An entropy bound for a polygonal well

(a) A particle in the plane has H = −∇² + N² (ħ²/2m = 1), where N = max[−3x − 2y, x − 2y, x + 3y, 3y]. Enclose its lowest energy E₀.
(b) As in (a), with N = max[3y, −3x − 2y, x − 2y, 4x − y, x + 3y].
(c) As in (a), with N = max[3y, −3x − 2y, x − 2y, 6x − y, x + 3y].

Bounds are rounded outwards (lower ones down, upper ones up). Percentage gaps come from the rounded numbers as printed.

(a) Cut the polygon N ≤ 1 into triangles from the origin. The polygon's sides are
  −3x − 2y = 1 from (−5/9, 1/3) to (0, −1/2): area 5/36, |∇N|² = 13
  x − 2y = 1 from (0, −1/2) to (1, 0): area 1/4, |∇N|² = 5
  x + 3y = 1 from (1, 0) to (0, 1/3): area 1/6, |∇N|² = 10
  3y = 1 from (0, 1/3) to (−5/9, 1/3): area 5/54, |∇N|² = 9
So its area is A = 5/36 + 1/4 + 1/6 + 5/54 = 35/54, and |∇N|² has the mean μ = (65/36 + 5/4 + 5/3 + 5/6)/(35/54) = 60/7.

The logarithmic Sobolev inequality and Gibbs's principle give βE₀ ≥ 2 + ln(πβ/Z) for every β > 0, where Z = ∫exp(−βN²) = A/β. The best β makes the right side 2. The logarithmic Sobolev bound is E₀ ≥ 2√(π/A) = 2√(54π/35) = 6√210·√π/35 > 4.40.

The state exp(−aN²/2) has the energy μa + 1/a. The best width of the trial state gives E₀ ≤ 2√μ = 2√(60/7) = 4√105/7 < 5.86.

So 4.40 ≤ E₀ ≤ 5.86, a gap of 25% of the upper bound. A grid gives about 4.77 (uncertified).

(b) The polygon's sides are
  3y = 1 from (0, 1/3) to (−5/9, 1/3): area 5/54, |∇N|² = 9
  −3x − 2y = 1 from (−5/9, 1/3) to (0, −1/2): area 5/36, |∇N|² = 13
  x − 2y = 1 from (0, −1/2) to (1/7, −3/7): area 1/28, |∇N|² = 5
  4x − y = 1 from (1/7, −3/7) to (4/13, 3/13): area 15/182, |∇N|² = 17
  x + 3y = 1 from (4/13, 3/13) to (0, 1/3): area 2/39, |∇N|² = 10
So its area is A = 5/54 + 5/36 + 1/28 + 15/182 + 2/39 = 985/2457, and |∇N|² has the mean μ = (5/6 + 65/36 + 5/28 + 255/182 + 20/39)/(985/2457) = 2325/197.

The logarithmic Sobolev bound is E₀ ≥ 2√(π/A) = 2√(2457π/985) = 6√268905·√π/985 > 5.59.

The best width of the trial state gives E₀ ≤ 2√μ = 2√(2325/197) = 10√18321/197 < 6.88.

So 5.59 ≤ E₀ ≤ 6.88, a gap of 19% of the upper bound. A grid gives about 5.92 (uncertified).

(c) The polygon's sides are
  3y = 1 from (0, 1/3) to (−5/9, 1/3): area 5/54, |∇N|² = 9
  −3x − 2y = 1 from (−5/9, 1/3) to (0, −1/2): area 5/36, |∇N|² = 13
  x − 2y = 1 from (0, −1/2) to (1/11, −5/11): area 1/44, |∇N|² = 5
  6x − y = 1 from (1/11, −5/11) to (4/19, 5/19): area 25/418, |∇N|² = 37
  x + 3y = 1 from (4/19, 5/19) to (0, 1/3): area 2/57, |∇N|² = 10
So its area is A = 5/54 + 5/36 + 1/44 + 25/418 + 2/57 = 1970/5643, and |∇N|² has the mean μ = (5/6 + 65/36 + 5/44 + 925/418 + 20/57)/(1970/5643) = 3000/197.

The logarithmic Sobolev bound is E₀ ≥ 2√(π/A) = 2√(5643π/1970) = 3√1235190·√π/985 > 5.99.

The best width of the trial state gives E₀ ≤ 2√μ = 2√(3000/197) = 20√5910/197 < 7.81.

So 5.99 ≤ E₀ ≤ 7.81, a gap of 23% of the upper bound. A grid gives about 6.48 (uncertified).